A one-dimensional cluster A₄B with contact forces

The real line holds four bosons A of mass 1 and one particle B of mass 5. H = Σpᵢ²/2mᵢ + Σgᵢⱼδ(xᵢ − xⱼ) over ten pairs (ħ = 1), where g(AA) = −1 and g(AB) = −2. Is A₄B stable, and where is the bottom E of its spectrum?

Decimal bounds, including those on the margin of stability, are rounded outwards (lower ones down, upper ones up). Percentages come from the printed bounds.

A pair of reduced mass μ has the cusp exp(−κ|x|), with κ = −μg: κ(AA) = 1 × 1/2 = 1/2 and κ(AB) = 2 × 5/6 = 5/3. So A₂ is bound at −½ × 1/2 × 1 = −1/4 and AB is bound at −½ × 5/3 × 2 = −5/3.

Hall–Post: the internal kinetic energy is the sum of the pairs' relative ones with weights (mᵢ + mⱼ)/9, and each weight divides that pair's energy. That gives E ≥ −6 × (1/4)/(2/9) − 4 × (5/3)/(2/3) = −67/4 = −16.7500.

Barta: E is at least the least Hψ/ψ of any positive ψ. The product ψ of the ten cusps cancels every δ, and decays in each gap at the rate a = Σκ of the pairs spanning it. With vᵢ = −∂ᵢ ln ψ/mᵢ, the three orderings up to reflection have
ordering | a | v | Hψ/ψ = −Σ½mv² | probability
AAAAB | 19/6, 16/3, 13/2, 20/3 | −19/6, −13/6, −7/6, −1/6, 4/3 | −361/72 − 169/72 − 49/72 − 1/72 − 40/9 = −25/2 | 152/667
AAABA | 19/6, 16/3, 13/2, 19/6 | −19/6, −13/6, −7/6, 2/3, 19/6 | −361/72 − 169/72 − 49/72 − 10/9 − 361/72 = −85/6 | 320/667
AABAA | 19/6, 16/3, 16/3, 19/6 | −19/6, −13/6, 0, 13/6, 19/6 | −361/72 − 169/72 − 169/72 − 361/72 = −265/18 | 195/667
The least value, in AABAA, proves E ≥ −265/18 ≥ −14.7223. The probabilities go as 1/Πa, halved for AABAA with no separate mirror image, and averaging gives E ≤ −1925/138 ≤ −13.9492.

The v need not be a gradient. Squaring ∂ᵢ + mᵢvᵢ proves E ≥ −max Σ½mv² whenever the separation speeds of two neighbours, before and after their exchange, add up to at least −2g: 2 for AA and 4 for AB. The optimum rounds to this, with v reversed and negated in mirror images.
ordering | v | Σ½mv²
AAAAB | −3.28, −2.28, −1.28, −0.28, 1.43 | 13.94905
AAABA | −3.19, −2.19, −1.19, 0.71, 3 | 13.9544
AABAA | −3.1, −2.1, 0, 2.1, 3.1 | 14.02
In AAABA, for instance, AA has 2 × 1 = 2, AB has 1.9 + 2.1 = 4 with AABAA and BA has 2.29 + 1.71 = 4 with AAAAB. Hence E ≥ −14.02.

For an upper bound, let the rate in a gap depend freely on the two groups that it separates: a = 3.1 for A–A₃B, 6.9 for B–A₄, 5.3 for A₂–A₂B and 6.6 for AB–A₃.
ordering | probability, rounded to sum to 1 | v | Σ½mv² | contacts Σga
AAAAB | 0.2168 | −3.1, −2.2, −1.3, −0.3, 1.38 | 12.88 | −3.1 − 5.3 − 6.6 − 13.8 = −28.8
AAABA | 0.4827 | −3.1, −2.2, −1.3, 0.7, 3.1 | 14.10 | −3.1 − 5.3 − 13.2 − 6.2 = −27.8
AABAA | 0.3005 | −3.1, −2.2, 0, 2.2, 3.1 | 14.45 | −3.1 − 10.6 − 10.6 − 3.1 = −27.4
The unrounded entries give E ≤ −13.9568, and sums of 3, 8 and 24 such functions, with identical particles told apart and then symmetrized, give −13.9635, −13.9645 and −13.9649 (2.9 s).

Against E ≤ −13.9649, relative gaps are 20% for Hall–Post, 5.4% for Barta and 0.062% for the unrounded v, whose bound is −13.9735 (8 ms). Uncertified, the optimum's multipliers (and the trial state) give probability 0.487 (0.484) to AAABA, 0.308 (0.303) to AABAA and 0.205 (0.213) to AAAAB, while ⟨δ⟩ is 1.55 (1.54) for AA and 2.33 (2.34) for AB.

The same bound on the fragments gives thresholds of at least −8.4040 for A + A₃B, at least −4.6349 for A₂ + A₂B, −8/3 for AB + A₃ and −5/2 for B + A₄. So A₄B is stable, by at least 5.5609, or about 40% of |E|.